Power iteration with two-sided bounds for atoms coupled to cavities on a graph of five sites and eight bonds

The bonds ⟨ij⟩ are 1–2, 1–3, 2–3, 2–4, 2–5, 3–4, 3–5, 4–5. N bosonic excitations hop by −Σ t(bᵢ†bⱼ + bⱼ†bᵢ). On site 1 a two-level atom holds at most one, at energy δ, and elsewhere a cavity holds any number, at energy 0. Enclose the lowest eigenvalue E₀ for
  (a) N = 2; t = 1; δ = −4
  (b) N = 2; t = 1 on 4–5, 3 on 1–2, 1–3, 2–3 and 2 elsewhere; δ = −1
  (c) N = 2; t = 1 on 1–2, 1–3, 2–3 and 3 elsewhere; δ = −2

Bounds are rounded outwards (lower ones down, upper ones up). Percentages come from the rounded numbers as printed.

(a) Use the symmetric wavefunction ψ of the N positions, labelled by the sites' occupations. A hop from a site with n bosons then carries a factor n. No off-diagonal element is positive, so by Perron–Frobenius some ground state is nonnegative and has every symmetry. Up to the site permutations (2 3) and (4 5), the amplitudes (with their weights) are ψ₁ on 11000 (4), ψ₂ on 10010 (4), ψ₃ on 02000 (2), ψ₄ on 01100 (2), ψ₅ on 01010 (8), ψ₆ on 00020 (2), ψ₇ on 00011 (2). The weight w counts the configurations that share an amplitude, times N!/Π nᵢ!. H is symmetric for the squared norm Σ wψ², and ⟨H⟩ = Σ wψ(Hψ)/Σ wψ². On the amplitudes, H acts as
  (Hψ)₁ = −5ψ₁ − 2ψ₂ − ψ₃ − ψ₄
  (Hψ)₂ = −2ψ₁ − 5ψ₂ − 2ψ₅
  (Hψ)₃ = −2ψ₁ − 2ψ₄ − 4ψ₅
  (Hψ)₄ = −2ψ₁ − 2ψ₃ − 4ψ₅
  (Hψ)₅ = −ψ₂ − ψ₃ − ψ₄ − 2ψ₅ − ψ₆ − ψ₇
  (Hψ)₆ = −4ψ₅ − 2ψ₇
  (Hψ)₇ = −4ψ₅ − 2ψ₆

For any positive ψ, E₀ lies between the least and the greatest ratio Hψ/ψ (Collatz–Wielandt), taken entry by entry. A well-chosen constant minus H amplifies the ground state, at least for the first few steps. Apply −3 − H repeatedly, removing common factors. Each row gives valid bounds, rounded outwards, with the first entry that sets each, and the best are kept:
ψ | Hψ | least ratio | greatest ratio
(1, 1, 1, 1, 1, 1, 1) | (−9, −9, −8, −8, −7, −6, −6) | −9.0000 (ψ₁) | −6.0000 (ψ₆)
(6, 6, 5, 5, 4, 3, 3) | (−52, −50, −38, −38, −30, −22, −22) | −8.6667 (ψ₁) | −7.3333 (ψ₆)
(34, 32, 23, 23, 18, 13, 13) | (−280, −264, −186, −186, −140, −98, −98) | −8.2500 (ψ₂) | −7.5384 (ψ₆)
(178, 168, 117, 117, 86, 59, 59) | (−1460, −1368, −934, −934, −692, −462, −462) | −8.2023 (ψ₁) | −7.8305 (ψ₆)
(926, 864, 583, 583, 434, 285, 285) | (−7524, −7040, −4754, −4754, −3468, −2306, −2306) | −8.1544 (ψ₃) | −7.9907 (ψ₅)
The last ψ has ⟨H⟩ = −77955200/9607192 ≤ −8.1142.

Hence −8.1544 ≤ E₀ ≤ −8.1142, a gap of 0.98% of the trial energy's depth below the best unsymmetrized configuration (at −4). Numerically (uncertified) E₀ ≈ −8.1149, so the lower bound has 98% of the slack.

(b) Now
  (Hψ)₁ = −4ψ₁ − 4ψ₂ − 3ψ₃ − 3ψ₄
  (Hψ)₂ = −4ψ₁ − 2ψ₂ − 6ψ₅
  (Hψ)₃ = −6ψ₁ − 6ψ₄ − 8ψ₅
  (Hψ)₄ = −6ψ₁ − 6ψ₃ − 8ψ₅
  (Hψ)₅ = −3ψ₂ − 2ψ₃ − 2ψ₄ − 4ψ₅ − 2ψ₆ − 2ψ₇
  (Hψ)₆ = −8ψ₅ − 2ψ₇
  (Hψ)₇ = −8ψ₅ − 2ψ₆

Apply −2 − H repeatedly:
ψ | Hψ | least ratio | greatest ratio
(1, 1, 1, 1, 1, 1, 1) | (−14, −12, −20, −20, −15, −10, −10) | −20.0000 (ψ₃) | −10.0000 (ψ₆)
(12, 10, 18, 18, 13, 8, 8) | (−196, −146, −284, −284, −186, −120, −120) | −16.3334 (ψ₁) | −14.3076 (ψ₅)
(86, 63, 124, 124, 80, 52, 52) | (−1340, −950, −1900, −1900, −1213, −744, −744) | −15.5814 (ψ₁) | −14.3076 (ψ₆)
The last ψ has ⟨H⟩ = (−460960 − 239400 − 471200 − 471200 − 776320 − 77376 − 77376)/(29584 + 15876 + 30752 + 30752 + 51200 + 5408 + 5408) ≤ −15.2315.

Hence −15.5814 ≤ E₀ ≤ −15.2315, a gap of 2.5% of the trial energy's depth below the best unsymmetrized configuration (at −1). Numerically E₀ ≈ −15.2404, so the lower bound has 97% of the slack.

(c) Now
  (Hψ)₁ = −3ψ₁ − 6ψ₂ − ψ₃ − ψ₄
  (Hψ)₂ = −6ψ₁ − 5ψ₂ − 2ψ₅
  (Hψ)₃ = −2ψ₁ − 2ψ₄ − 12ψ₅
  (Hψ)₄ = −2ψ₁ − 2ψ₃ − 12ψ₅
  (Hψ)₅ = −ψ₂ − 3ψ₃ − 3ψ₄ − 4ψ₅ − 3ψ₆ − 3ψ₇
  (Hψ)₆ = −12ψ₅ − 6ψ₇
  (Hψ)₇ = −12ψ₅ − 6ψ₆

Apply −3 − H repeatedly:
ψ | Hψ | least ratio | greatest ratio
(1, 1, 1, 1, 1, 1, 1) | (−11, −13, −16, −16, −17, −18, −18) | −18.0000 (ψ₆) | −11.0000 (ψ₁)
(8, 10, 13, 13, 14, 15, 15) | (−110, −126, −210, −210, −234, −258, −258) | −17.2000 (ψ₆) | −12.6000 (ψ₂)
(86, 96, 171, 171, 192, 213, 213) | (−1176, −1380, −2818, −2818, −3168, −3582, −3582) | −16.8170 (ψ₆) | −13.6744 (ψ₁)
The last ψ has ⟨H⟩ = −10779888/659800 ≤ −16.3381.

Hence −16.8170 ≤ E₀ ≤ −16.3381, a gap of 3.3% of the trial energy's depth below the best unsymmetrized configuration (at −2). Numerically E₀ ≈ −16.4327, so the lower bound has 80% of the slack.